Onsager's bound for 130 line charges in a round harmonic trap

130 classical line charges (or point vortices) move in a plane: 10 of kind A (charge q = 3, stiffness s = 1), 50 of kind B (charge q = 1, stiffness s = 3), 50 of kind C (charge q = 1, stiffness s = 4) and 20 of kind D (charge q = 1, stiffness s = 8). A pair at distance r has the energy −qq′ ln r, and the trap gives each particle qsρ²/2, where ρ is its distance from the centre. Enclose the lowest energy E₀.

Bounds are rounded outwards (lower ones down, upper ones up). Percentage gaps come from the printed bounds, and shares of the gap are rounded so that they add up.

Onsager's idea is to smear each charge over a disc of radius a. By Newton's theorem that can only lower the repulsions, and it adds the self-energy q²(1/8 − ½ ln a). The result is a charged fluid, whose energy is convex in its density, so it can't lie below the fluid's equilibrium.

The fluid. A layer that encloses the charge y balances at ρ² = y/s, and adds (y/2)(1 − ln(y/s)) per unit charge, whose integral is y²(3/8 − ¼ ln(y/s)). Stiffer kinds lie inside, with empty gaps between them.
kind | y | ρ | energy
D | 0 to 20 | 0 to 1.581 | 58.37
C | 20 to 70 | 2.236 to 4.183 | −1657.75
B | 70 to 120 | 4.83 to 6.325 | −5858.86
A | 120 to 150 | 10.954 to 12.247 | −7912.35
The total is −15370.59.

Smearing also raises a particle's trap energy by (1/4)qsa². The two costs are least at a² = q/s, when the disc has the fluid's density, and then total q²(3/8 − ½ ln a). The table uses the unrounded a.
kind | a | cost each | cost in all
A | 1.7321 | 0.90312 | 9.03
B | 0.5774 | 0.64965 | 32.48
C | 0.5 | 0.72157 | 36.08
D | 0.3536 | 0.89486 | 17.90
Subtracting 95.49 gives E₀ ≥ −15466.1.

The best of 88 numerical descents gives −15466.1 ≤ E₀ ≤ −15444.5. Its particles lie at these ρ:
kind | fluid | crystal | 2a | median distance to the nearest particle of any kind
A | 10.95–12.25 | 10 at 11.55 | 3.46 | 5.64
B | 4.83–6.32 | 25 at 5.25–5.28, 25 at 5.94 | 1.15 | 0.97
C | 2.24–4.18 | 11 at 2.64–2.67, 11 at 2.86–2.89, 28 at 3.64–3.79 | 1.00 | 0.81
D | 0.00–1.58 | 1 at 0.001, 7 at 0.71, 12 at 1.28–1.31 | 0.71 | 0.61

Overlapping discs account for 1.0% of the gap (uncertified, from unrounded values): 50 BB pairs within 1.15, the closest at 0.97 (0.4%); 68 CC pairs within 1.00, the closest at 0.81 (0.5%) and 32 DD pairs within 0.71, the closest at 0.61 (0.1%). The rest is the smeared crystal's energy above the fluid's. Relative to Σq² = 210, the gap is 10%. Other shapes, each at its best size, do no better:
smearing | lower bound | gap
hollow rings | −15476.3 | 15%
Gaussian clouds | −15470.2 | 12%
discs of one radius, 0.624 | −15499.0 | 26%